Choosing moments to bound the energy of a 12-dot piece of the triangular lattice in the extended Hubbard model

The dots, with one orbital each, lie on a triangular grid:

             1
       2   3   4
 5   6   7       8
       9  10  11
            12

The 18 nearest-neighbour bonds are 2–3–4, 5–6–7, 9–10–11–12, 1–3, 1–4, 2–6, 2–7, 3–7, 4–8, 6–9, 7–9, 7–10, 8–11 and 10–12. The Hamiltonian is H = −t Σ hᵢⱼ + U Σ nᵢ↑nᵢ↓ + Σ Vᵢⱼnᵢnⱼ, where hᵢⱼ = Σσ (c†ᵢσ cⱼσ + h.c.) hops along a bond. Here t = 1 and U = 6, so energies are in units of t. The last sum has each pair of dots once. At r spacings apart, Vᵢⱼ is 1/r rounded to 0.01.

E₀ is the lowest energy of this finite lattice model with 12 electrons. Which of 10 families of constraints raise a lower bound on it most?

Bounds are rounded outwards (lower ones down, upper ones up). Unless stated otherwise, gaps and percentages come from the printed numbers.

The one-electron levels are −3.473, −2.170, −2.050, −0.720, −0.311, −0.150, 0.856, 1, 1.481, 1.564, 1.738 and 2.236, so 12 free electrons close a shell below a gap of 1.006, at a total of −17.75. With the interaction, the best determinant found, which breaks spin symmetry with |n↑ − n↓| up to 0.83, gives E₀ ≤ 33.902, and a Lanczos vector of spin 0 over 853,776 determinants gives E₀ ≤ 32.054. Their difference, 1.848, serves as the correlation energy.

A ground state makes the matrix ⟨A†B⟩ positive semidefinite for A, B in any list of operators, and has ⟨A†(Σnᵢ − 12)⟩ = 0, so the least ⟨H⟩ under these conditions is a lower bound. The first list has 1, cᵢσ, nᵢ, nᵢ↑nᵢ↓, cᵢ↑cᵢ↓, the spins Sᵢ and their adjoints. Averaging over spin rotations and the symmetry (1↔12, 2↔9, 3↔10, 4↔11) leaves 278 unknown moments, and the bound is 22.162. No state has the optimal moments found. They make dot 6 empty, single and double with probabilities p₀ = 0.000, p₁ = 1.000 and p₂ = 0.000, for which Cauchy–Schwarz limits √(⟨h₂₆⟩² + ⟨h₅₆⟩² + ⟨h₆₇⟩² + ⟨h₆₉⟩²) to √(8p₁)(√p₀ + √p₂) = 0.00, yet they have √(0.707² + 1.634² + 0.419² + 0.707²) = 1.96.

At dot 2 the equations of motion are
  [c₂↑, H] = −c₃↑ − c₆↑ − c₇↑ + 6n₂↓c₂↑ + φc₂↑,
  [n₂↓c₂↑, H] = 6n₂↓c₂↑ + φn₂↓c₂↑ − (n₂↓c₃↑ − S⁻₂c₃↓ + c†₃↓c₂↑c₂↓) − (n₂↓c₆↑ − S⁻₂c₆↓ + c†₆↓c₂↑c₂↓) − (n₂↓c₇↑ − S⁻₂c₇↓ + c†₇↓c₂↑c₂↓),
where φ = n₃ + n₆ + n₇ + 0.58n₁ + … is the potential of the other dots.
They suggest some of these 10 candidates, each taken together with adjoints, spin-rotated images and i ↔ j:
- Hubbard operators: nᵢ↓cᵢ↑ on the 12 dots
- hops: Σσ c†ᵢσ cⱼσ on the 18 bonds
- triplet pairs: cᵢ↑cⱼ↑ on the 18 bonds
- spin-dressed electrons: Sᶻᵢcⱼ↑ + S⁻ᵢcⱼ↓ on the 18 bonds
- charge-dressed electrons: nᵢcⱼ↑ on the 18 bonds
- pair-dressed holes: c†ⱼ↓cᵢ↑cᵢ↓ on the 18 bonds
- spin-3/2 operators: S⁺ᵢcⱼ↓ on the 18 bonds
- assisted hops: Σσ (nᵢ,−σ − ½)c†ᵢσ cⱼσ on the 18 bonds
- two-site density matrices: ρ ⪰ 0 on the 18 bonds
- three-site density matrices: ρ ⪰ 0 on the 31 connected triples

Each round tries every candidate left. The table gives the share of the remaining gap that it closes, and the best is kept. A row ends when its family is kept, and too large means over 3500 moments. Nothing tried in round 6 reaches 2%, so we stop there. Figures for sets whose bounds aren't printed use unrounded values.

candidate | round 1 | round 2 | round 3 | round 4 | round 5 | round 6
Hubbard operators | 76%
hops | 45% | 7% | 22% | 5% | 7%
triplet pairs | 0% | 0% | 0% | 0% | 0% | 0%
spin-dressed electrons | 0% | 45%
charge-dressed electrons | 52% | 27% | 33%
pair-dressed holes | 40% | 6% | 6% | too large | too large | too large
spin-3/2 operators | 0% | 0% | 2% | 3% | 0% | <0.1%
assisted hops | 49% | 6% | 4% | 0.5% | too large | too large
two-site density matrices | 35% | 4% | 5% | 0.1% | 0% | 0%
three-site density matrices | 69% | 28% | 23% | 12%

round | added | moments | largest block | seconds for the kept set | E₀ ≥ | gap/correlation energy
1 | Hubbard operators | 388 | 16 | 0.09 | 29.639 | 131%
2 | spin-dressed electrons | 1034 | 36 | 0.9 | 30.722 | 72%
3 | charge-dressed electrons | 2109 | 56 | 6.1 | 31.167 | 48%
4 | three-site density matrices | 2845 | 56 | 13 | 31.270 | 42%
5 | hops | 3073 | 56 | 15 | 31.326 | 39%

The spin-dressed electrons work together with the Hubbard operators: they raise the bound by under 0.001 in round 1, but by 1.083 in round 2. Once the Hubbard operators are in, the gain from three-site density matrices falls from 6.873 to 0.669. Leaving one family out of the final set multiplies its gap by 1.54 (Hubbard operators), 1.63 (spin-dressed electrons), 1.14 (charge-dressed electrons), 1.16 (three-site density matrices) and 1.08 (hops).

Here are some uncertified moments of the optima found, beside the symmetry-averaged trial state's. Spin correlations are left out where the energy needn't fix them yet.

moment | round 1 | round 2 | round 5 | trial state
⟨n₁⟩ | 1.077 | 1.110 | 1.102 | 1.110
⟨n₂⟩ | 1.035 | 1.008 | 1.013 | 1.019
⟨n₃⟩ | 0.904 | 0.886 | 0.892 | 0.882
⟨n₄⟩ | 0.994 | 0.993 | 0.992 | 0.979
⟨n₅⟩ | 1.153 | 1.203 | 1.199 | 1.222
⟨n₁↑n₁↓⟩ | 0.109 | 0.148 | 0.141 | 0.159
⟨n₂↑n₂↓⟩ | 0.094 | 0.110 | 0.108 | 0.124
⟨n₃↑n₃↓⟩ | 0.072 | 0.078 | 0.077 | 0.082
⟨n₄↑n₄↓⟩ | 0.094 | 0.107 | 0.101 | 0.103
⟨n₅↑n₅↓⟩ | 0.170 | 0.221 | 0.217 | 0.242
⟨h₁₃⟩ | 0.876 | 0.809 | 0.808 | 0.802
⟨h₁₄⟩ | 0.889 | 0.818 | 0.761 | 0.880
⟨h₂₃⟩ | 0.802 | 0.875 | 0.859 | 0.956
⟨h₂₆⟩ | 0.664 | 0.628 | 0.592 | 0.495
⟨h₂₇⟩ | 0.785 | 0.838 | 0.819 | 0.848
⟨S₁·S₃⟩ | – | −0.223 | −0.209 | −0.184
⟨S₁·S₄⟩ | – | −0.228 | −0.194 | −0.256
⟨S₂·S₃⟩ | – | −0.243 | −0.232 | −0.267
⟨S₂·S₆⟩ | – | −0.145 | −0.103 | −0.057

The mean occupations per one-electron orbital, each rounded on its own, are:

level | round 1 | round 2 | round 5 | trial state
−3.473 | 1.960 | 1.887 | 1.878 | 1.870
−2.170 | 1.910 | 1.831 | 1.820 | 1.794
−2.050 | 1.911 | 1.845 | 1.828 | 1.798
−0.720 | 1.675 | 1.766 | 1.740 | 1.739
−0.311 | 1.453 | 1.581 | 1.525 | 1.602
−0.150 | 1.347 | 1.580 | 1.544 | 1.643
0.856 | 0.469 | 0.404 | 0.411 | 0.319
1.000 | 0.505 | 0.455 | 0.467 | 0.370
1.481 | 0.252 | 0.190 | 0.217 | 0.257
1.564 | 0.217 | 0.154 | 0.195 | 0.201
1.738 | 0.191 | 0.205 | 0.240 | 0.244
2.236 | 0.111 | 0.101 | 0.135 | 0.164

With the multipliers checked in interval arithmetic, the families kept give 31.326 ≤ E₀ ≤ 32.054. For other values of U, here is the bracket with the first list and Hubbard operators, and the share of it that one more family closes.

U | 1 | 2 | 4 | 8 | 16
E₀ ≤ | 19.134 | 22.567 | 28.174 | 34.295 | 37.059
E₀ ≥ | 18.315 | 21.660 | 26.561 | 31.523 | 35.067
hops | 32% | 28% | 13% | 5% | 3%
triplet pairs | 0% | 0% | 0% | 0% | 0%
spin-dressed electrons | 1% | 6% | 33% | 54% | 71%
charge-dressed electrons | 72% | 64% | 39% | 23% | 19%
pair-dressed holes | 0.5% | 2% | 5% | 6% | 5%
spin-3/2 operators | 0% | 0% | 0% | 0% | 0%
assisted hops | 10% | 9% | 6% | 8% | 16%
two-site density matrices | 3% | 3% | 5% | 3% | 4%
three-site density matrices | 34% | 32% | 30% | 30% | 40%